Sum-rule bounds on the frontier π polarizability of 3-methylthiophene

3-Methylthiophene, C₅H₆S, has the SMILES Cc1ccsc1, whose order numbers its heavy atoms. Its heavy atoms are held planar, with these (x, y, z) in Å and their images under x → −x: C1 (0, −0.24, −1.73), C2 (0, −0.17, −0.22), C3 (0, 1.05, 0.53), C4 (0, 0.84, 1.88), S5 (0, −0.81, 2.25), C6 (0, −1.25, 0.61), H on C1 (0, −1.27, −2.08), H on C1 (−0.88, 0.26, −2.15). The other hydrogens lie on the outer bisectors, with C–H = 1.09 Å. π means odd in x. Ĥ is the Coulomb Hamiltonian of 8 π electrons (44 more are frozen) in 7 orbitals: π₁² π₂² π₃² π₄² of Hartree–Fock (RHF) in cc-pVDZ, and the 3 virtual π combinations closest to the STO-3G space. Its rounded integrals define a finite-basis problem, not the continuum one. Energies are in Eh, with totals counted from E(RHF) = −590.360 Eh. The Fock levels are π₁ −0.577 (42% on C1), π₂ −0.509 (31% on S5), π₃ −0.333 (47% on S5), π₄ −0.320 (37% on C6), π₅ 0.235, π₆ 0.354 (34% each on C2 and C3) and π₇ 0.655 (47% each on C1 and H). Percentages are uncertified weights of orbitals on atoms (all H together) and, below, of vectors in excitations i → a of the RHF determinant (only the largest are listed).

ψ is the lowest of 490 ¹A′ states (in Cs). An excited state n, at ω above it, has strength s = |⟨n|Z|ψ⟩|², where Z sums the electrons' coordinates. Bound α_zz = 2Σs/ω, and likewise α_yy, in atomic units, from the sums m_k = Σsωᵏ, which are expectation values in ψ, and a sharp floor under ω. Bounds are rounded outwards. Widths are taken from the printed bounds; other table entries, intermediate steps and diagnostics use unrounded values.

Z takes ψ into 489 excited ¹A′ states, as 53% π₃ → π₅ and 31% π₄ → π₆. The lowest (50% π₃ → π₅) has ω ≥ Δ = 0.307. Both ψ and Δ come from an untimed diagonalization, and are then verified. The sums are m₀ = 4.75390, m₁ = 2.23174, m₂ = 1.12382 and m₃ = 0.620550. Putting every ω at Δ gives Unsöld's α_zz ≤ 2m₀/Δ = 9.5078/0.307 ≈ 31.0. The mean is a₁ = m₁/m₀ = 0.46945, so by convexity α_zz ≥ 9.5078/0.46945 ≈ 20.2. With the variance b₁² = m₂/m₀ − a₁² ≈ 0.01601, the worst case is a 2×2 matrix with elements a₁, b₁ and a* that has one level at Δ. That needs a* = 0.307 + 0.01601/(0.46945 − 0.307) ≈ 0.4056, so α_zz ≤ 9.5078/(0.46945 − 0.01601/0.4056) ≈ 22.2. From m₃ the true element is a₂ ≈ 0.7518, and 9.5078/(0.46945 − 0.01601/0.7518) ≈ 21.21 is a lower bound again. In general the sums through m_2k fix k Lanczos steps, and α_zz = 2m₀/(a₁ − b₁²/(a₂ − b₂²/…)). As the derivatives of 1/ω alternate in sign, this is too low when cut off after a_k (Gauss), and too high when closed by the a* that puts a pole at Δ (Radau):
k | a_k | b_k | a* | α_zz ≥ | ≤ | width/middle
1 | 0.4695 | 0.1265 | 0.4056 | 20.2 | 22.2 | 9.4%
2 | 0.7518 | 0.2705 | 0.5183 | 21.21 | 21.46 | 1.2%
3 | 0.9550 | 0.5274 | 0.9440 | 21.330 | 21.392 | 0.29%
4 | 1.305 | 0.4245 | 0.8064 | 21.368 | 21.381 | 0.061%
5 | 1.451 | 0.6684 | 1.000 | 21.3743 | 21.3774 | 0.015%

The 5 steps take 2 ms. At k = 2, Gauss puts the rounded strengths 4.147 at 0.421 and 0.607 at 0.800, and Radau 0.889 at 0.307, 3.642 at 0.479 and 0.223 at 0.953. The uncertified spectrum's main lines are 0.438 at 0.307 (50% π₃ → π₅), 1.59 at 0.409 (23% π₃ → π₅) and 1.33 at 0.507 (39% π₂ → π₅). Radau's pole at Δ gives 27% of its bound, and the real level 13% of α_zz. The upper side has 32% of the unrounded slack. The oscillator strengths sum to 2m₁ = 4.46, against 8 active electrons.

Y takes ψ into 489 excited ¹A′ states, as 47% π₄ → π₅, 19% π₃ → π₆ and 10% π₁ → π₇. The lowest (50% π₃ → π₅) has ω ≥ Δ = 0.307. Here m₀ = 3.665, so α_yy ≤ 7.329/0.307 ≈ 23.9, and then:
k | a_k | b_k | a* | α_yy ≥ | ≤ | width/middle
1 | 0.5143 | 0.1903 | 0.4816 | 14.2 | 16.7 | 16%
2 | 0.8209 | 0.1954 | 0.4195 | 15.58 | 15.78 | 1.3%
3 | 0.9830 | 0.5624 | 0.8683 | 15.659 | 15.707 | 0.31%

By each table's last row, the difference α_zz − α_yy lies in [5.6673, 5.7184], and its sign is settled at k = 1. At a frequency ν < 0.307, 2/ω becomes 1/(ω − ν) + 1/(ω + ν). At k = 5, the ν² coefficient of α_zz lies in [122.26, 122.76], and α_zz(ν) in:
ν | k = 1 | k = 2 | k = 5
0.092 | [21.0, 23.6] | [22.22, 22.61] | [22.4699, 22.4790]
0.18 | [23.7, 29.5] | [25.7, 27.0] | [26.431, 26.510]
0.28 | [31.4, 83.4] | [37.0, 58.1] | [43.2, 49.0]

Changing C1–C2 from 1.51 Å (moving its two sides rigidly), with new orbitals:
C1–C2 | Δ | m₀ | a₁ | b₁ | α_zz at k = 1 | at k = 5
1.30 Å | 0.304 | 5.097 | 0.4553 | 0.111 | [22.3, 24.1] | [23.3909, 23.3945]
1.70 Å | 0.308 | 4.552 | 0.4774 | 0.137 | [19.0, 21.1] | [20.2733, 20.2761]
1.80 Å | 0.308 | 4.476 | 0.4801 | 0.141 | [18.6, 20.7] | [19.8761, 19.8788]

So α_zz falls at each step from 1.30 Å to 1.80 Å.